Bounds on the spin states of a ligand-centred triangle of ions of spin 3/2, 1/2 and 1/2, with a hole

The cluster has seven orbitals and eight electrons, with model parameters in eV:
- ion A: orbitals d₁, d₂ and d₃ at ε = −10; U = 6, J = 1
- ions B and C: orbital d₁ at ε = −2; U = 6
- ligand L: orbitals x and y at ε = −6; U = 3, J = 0.6
Each atom has Σ εᵢnᵢ + U Σ nᵢ↑nᵢ↓, plus Kanamori's (U − 5J/2)nᵢnⱼ − 2J Sᵢ·Sⱼ + J(c†ᵢ↑c†ᵢ↓cⱼ↓cⱼ↑ + h.c.) for each pair of its orbitals. The hopping −t Σσ (c†ᵢσ cⱼσ + h.c.) has t = 1.2 for A(d₁)–L(x); t = −0.6 for B(d₁)–L(x) and C(d₁)–L(x); t = 1.04 for B(d₁)–L(y); t = −1.04 for C(d₁)–L(y).

E(S) is this finite model's lowest energy with total spin S, measured from −37 eV, the rounded minimum without hopping. Which spin is lowest, and how much of the Hilbert space does a proof need?

Bounds are rounded outwards (lower ones down, upper ones up, after a tiny safety margin that can shift even round values). Unless stated otherwise, differences and percentages come from the printed numbers.

Write n(s) for an atom with n electrons and spin s. The atomic multiplets used below are
- A: 2(1) at −17; 3(3/2) at −21; 3(1/2) at −18; 4(1) at −17
- B and C: 0(0) at 0; 1(1/2) at −2; 2(0) at 2
- L: 1(1/2) at −6; 2(1) at −10.8; 2(0) at −9.6 and −8.4; 3(1/2) at −12; 4(0) at −12

Sort the states of spin S into classes by the multiplet on each atom, merging classes that differ by a symmetry of the bond pattern. If a state's parts have lengths xₖ, then ⟨H⟩ ≥ Σ fₖxₖ² − 2Σ τₖₗxₖxₗ, where fₖ is class k's atomic energy and τₖₗ, for l < k, is the norm of the hopping between two classes. So this comparison matrix's lowest eigenvalue bounds E(S) from below. H also conserves the parity of the electron count in each of {A(d₁), B(d₁), C(d₁), L(x), L(y)}, A(d₂) and A(d₃), so each parity sector can have its own matrix, and E(S) is at least the least of their bounds. Numerically a lowest state lies in (even, odd, odd) for S = 1 and 3. There the matrix has 39 classes for S = 1 and three classes for S = 3, of which the table lists the main ones.

class | A B C L | f | τ to earlier rows, S = 1 | τ to earlier rows, S = 3 | x² at the bound, S = 1 | true weight
1 | 3(3/2) 1(1/2) 1(1/2) 3(1/2) | 0 | – | – | 0.562 | 0.659
2 | 3(3/2) 1(1/2) 0(0) 4(0) | 2 | 1.90 to 1 | no such state | 0.132 | 0.196
3 | 3(1/2) 1(1/2) 1(1/2) 3(1/2) | 3 | – | no such state | 0.034 | 0.002
4 | 2(1) 1(1/2) 1(1/2) 4(0) | 4 | 1.39 to 1, 0.980 to 3 | no such state | 0.041 | 0.013
5 | 3(3/2) 2(0) 1(1/2) 2(1) | 5.2 | 1.47 to 1 | 1.47 to 1 | 0.040 | 0.025
6 | 4(1) 1(1/2) 1(1/2) 2(1) | 5.2 | 1.20 to 1, 1.20 to 3 | 1.20 to 1 | 0.041 | 0.024
7 | 3(3/2) 2(0) 0(0) 3(1/2) | 6 | 1.20 to 2, 1.47 to 5 | no such state | 0.015 | 0.013
8 | 4(1) 1(1/2) 0(0) 3(1/2) | 6 | 1.20 to 2, 2.08 to 6 | no such state | 0.026 | 0.014
9 | 3(3/2) 2(0) 1(1/2) 2(0) | 6.4 | 1.47 to 1, 0.849 to 7 | no such state | 0.024 | 0.023
10 | 4(1) 1(1/2) 1(1/2) 2(0) | 6.4 | 0.980 to 1, 0.693 to 3, 1.20 to 8 | no such state | 0.016 | 0.006
11 | 3(3/2) 2(0) 1(1/2) 2(0) | 7.6 | 1.34 to 1, 0.849 to 7 | no such state | 0.016 | 0.014
12 | 4(1) 1(1/2) 1(1/2) 2(0) | 7.6 | 0.980 to 1, 0.693 to 3, 1.20 to 8 | no such state | 0.012 | 0.003
13 | 2(1) 2(0) 1(1/2) 3(1/2) | 8 | 1.70 to 4, 1.39 to 5, 0.849 to 9, 0.849 to 11 | no such state | 0.010 | 0.003
14 | 4(1) 2(0) 1(1/2) 1(1/2) | 14 | 1.39 to 5, 2.08 to 6, 0.849 to 9, 1.20 to 10, 0.849 to 11, 1.20 to 12 | no such state | 0.008 | 0.002
the rest | … | … | … | … | 0.023 | 0.003

With their entries unrounded, the whole matrices' lowest eigenvalues are at least −2.850 and −0.620. Next, keep all states below a cut in f. Alone they give an upper bound. Keeping their coupling to the rest, whose own block is replaced by floors from its comparison matrix, gives a lower bound. For S = 1 the cuts keep 6, 8, 88, 284 and 488 of 588 states. The last row is a verified diagonalization, and the others took 3.3 s in all.

method | E(0) | E(1) | E(2) | E(3)
classes by charge alone | ≥ −2.397 | ≥ −2.746 | ≥ −2.613 | ≥ −0.620
classes by multiplet | ≥ −1.746 | ≥ −2.987 | ≥ −2.728 | ≥ −0.620
classes by multiplet and parity | ≥ −1.483 | ≥ −2.850 | ≥ −2.685 | ≥ −0.620
cut at 1 eV | [−1.483, 0.001] | [−2.850, 0.001] | [−2.629, 0.001] | [−0.388, 0.001]
cut at 3 eV | [−1.483, 0.001] | [−2.850, −1.145] | [−2.512, −1.145] | [−0.388, 0.001]
cut at 6 eV | [−1.350, −0.786] | [−2.335, −1.407] | [−2.018, −1.327] | [−0.388, −0.387]
cut at 10 eV | [−1.160, −1.103] | [−2.064, −1.964] | [−1.902, −1.867] | [−0.388, −0.387]
cut at 16 eV | [−1.132, −1.131] | [−2.026, −2.024] | [−1.902, −1.901] | [−0.388, −0.387]
all states | [−1.1317, −1.1316] | [−2.0258, −2.0257] | [−1.9012, −1.9011] | [−0.3872, −0.3871]

For S = 1 the multiplet bound in the sector shown misses the last row's upper end by 0.8243 eV, or 41% of |E(1)|, which measures the gain from hopping. Making the true state's couplings between classes all negative accounts for <0.1% of the unrounded slack; that part is interference around loops of classes. Finer classes needn't help: for S = 1 and 2, splitting the charge classes by multiplet lowers the bound. The ground state is a triplet, and the quintet is 124.5 to 124.7 meV higher. Given its upper bound, the rows down to the cut at 6 eV already exclude the other spins shown.

With every hopping scaled, the bound by multiplet and parity and a numerical eigenvector give these brackets.

factor | E(0) | E(1) | E(2) | E(3) | width/|E(1)|
0.25 | [−0.0794, −0.0731] | [−0.230, −0.169] | [−0.229, −0.162] | [−0.043, −0.025] | 36%
0.5 | [−0.323, −0.290] | [−0.839, −0.619] | [−0.829, −0.590] | [−0.168, −0.101] | 36%
1.5 | [−3.938, −2.424] | [−5.639, −3.855] | [−5.024, −3.535] | [−1.256, −0.809] | 46%
2 | [−6.969, −4.033] | [−8.890, −5.976] | [−7.614, −5.347] | [−2.002, −1.325] | 49%